Casimir inequalities for a spin-(3/2, 1, ½, ½, ½) Heisenberg strip with five sites, one hexagon and one pendant spin per cell

Each cell n ∈ ℤ has spins aₙ, bₙ, cₙ, dₙ and fₙ of lengths 3/2, 1, ½, ½ and ½ (ħ = 1), and

H = Σₙ [aₙ·bₙ + aₙ·cₙ + aₙ·dₙ + cₙ·aₙ₊₁ + dₙ·fₙ + fₙ·cₙ₊₁].

Bound the ground-state energy per cell, e, in exact rationals by adding angular momenta.

Bounds and percentage ranges are rounded outwards (lower ends down, upper ends up), but a fraction's decimal after ≈ is rounded to the nearest. The gap and percentages come from the printed bounds.

Averaged over n, let x = ⟨aₙ·bₙ⟩, y = ⟨aₙ·cₙ⟩, z = ⟨aₙ·dₙ⟩, u = ⟨cₙ·aₙ₊₁⟩, v = ⟨dₙ·fₙ⟩ and w = ⟨fₙ·cₙ₊₁⟩, so that e = x + y + z + u + v + w. A block here is two groups of spins, with one coupling inside each and one between them. The pairs in a group of total length A add up to [A(A + 1) − Σs(s + 1)]/2, and groups of lengths A ≥ B have a scalar product in [−B(A + 1), AB]. A block's lowest level is a linear inequality on the means, and a linear program combines these.

Single bonds give x ≥ −5/2, y ≥ −5/4, z ≥ −5/4, u ≥ −5/4, v ≥ −3/4 and w ≥ −3/4, so e ≥ −5/2 − 5/4 − 5/4 − 5/4 − 3/4 − 3/4 = −31/4 = −7.75.

Blocks of three spins:
- c₁·(a₁ + a₂) ≥ −½×(3 + 1), so y + u ≥ −2 (the last optimum had −5/2).
- c₂·(f₁ + a₂) ≥ −½×(2 + 1), so y + w ≥ −3/2 (was −2).
- d₁·(a₁ + f₁) ≥ −½×(2 + 1), so z + v ≥ −3/2 (was −2).
- c₂·(f₁ + a₃) ≥ −½×(2 + 1), so u + w ≥ −3/2 (was −2).
Then e = x + (1/2)(y + u) + (1/2)(y + w) + (z + v) + (1/2)(u + w) ≥ −5/2 − 1 − 3/4 − 3/2 − 3/4 = −13/2 = −6.5. An optimal point is x = −5/2, y = −1, z = −5/4, u = −1, v = −1/4, w = −1/2.

Blocks of four spins:
- c₂·(f₁ + a₂ + a₃) ≥ −½×(7/2 + 1), so y + u + w ≥ −9/4 (was −5/2).
Then e = x + (y + u + w) + (z + v) ≥ −5/2 − 9/4 − 3/2 = −25/4 = −6.25. An optimal point is x = −5/2, y = −3/4, z = −5/4, u = −3/4, v = −1/4, w = −3/4. Such blocks of five or six gain nothing in x, y, z, u, v and w alone.

All two-group blocks of up to six among seven consecutive spins (ordered a₁, b₁, c₁, d₁, f₁, a₂, …), with 30 unknowns, stay at −25/4.

From above, take products of blocks in which two groups at full length are coupled to their least total spin. The projection theorem gives the moments, and a bond between blocks has their product. Periods of 1 and 2 cells were searched.
- Single spins, repeated every cell: point a₁, f₁ up and b₁, c₁, d₁ down. Then x = −3/2, y = −3/4, z = −3/4, u = −3/4, v = −1/4 and w = −1/4, so e ≤ −17/4 = −4.25.
- Pairs: nothing lower was found.
- Up to five spins, repeated every two cells: couple a₁ + f₁ (spin 2) with b₁ + d₁ (spin 3/2) to total spin ½, pointing up, so that ⟨a₁·b₁⟩ = −9/4, ⟨a₁·d₁⟩ = −9/8, ⟨b₁·f₁⟩ = −3/4, ⟨d₁·f₁⟩ = −3/8, ⟨aᶻ₁⟩ = 3/4, ⟨fᶻ₁⟩ = 1/4, ⟨bᶻ₁⟩ = −1/3 and ⟨dᶻ₁⟩ = −1/6; couple c₁ + b₂ + c₂ + d₂ (spin 5/2) with a₂ to total spin 1, pointing down, so that, for example, ⟨a₂·b₂⟩ = −21/10, ⟨c₁·a₂⟩ = −21/20, ⟨bᶻ₂⟩ = −7/10, ⟨cᶻ₁⟩ = −7/20 and ⟨aᶻ₂⟩ = 3/4; point f₂ up. Then x = (−9/4 − 21/10)/2 = −87/40, y = (−21/80 − 21/20)/2 = −21/32, z = (−9/8 − 21/20)/2 = −87/80, u = (−21/20 − 21/80)/2 = −21/32, v = (−3/8 − 7/40)/2 = −11/40 and w = (−7/80 − 7/40)/2 = −21/160, so e ≤ −797/160 ≈ −4.9813.

Numerically, locally translation-invariant density matrices on 9 spins certify e ≥ −5.839 (1 s for the best cluster tried), and a matrix-product state of bond dimension 32 certifies e ≤ −5.655 (1 s). The gap between the rational bounds −25/4 and −797/160 is 1.27, about 22% of |e| ≈ 5.655. By the numerical bounds, the rational lower bound's own error is 32 to 47% of that gap.

The matrix-product state has x = −2.288, y = −0.844, z = −0.961, u = −0.809, v = −0.431 and w = −0.321 (uncertified). Its excess over −25/4, which includes its own error, is the sum of each inequality's slack times its multiplier:

inequality | slack | multiplier | product
x ≥ −5/2 | 0.212 | 1 | 0.212
y + u + w ≥ −9/4 | 0.276 | 1 | 0.276
z + v ≥ −3/2 | 0.108 | 1 | 0.108

These products, from the rounded means, add up to 0.596.

With coupling J on the w bonds, e = x + y + z + u + v + Jw. The inequalities above give:

J | optimal x, y, z, u, v, w | e ≥
0 to 1 | −5/2, −5/4, −3/4, −3/4, −3/4, −1/4 | −6 − (1/4)J
1 to 4 | −5/2, −3/4, −5/4, −3/4, −1/4, −3/4 | −11/2 − (3/4)J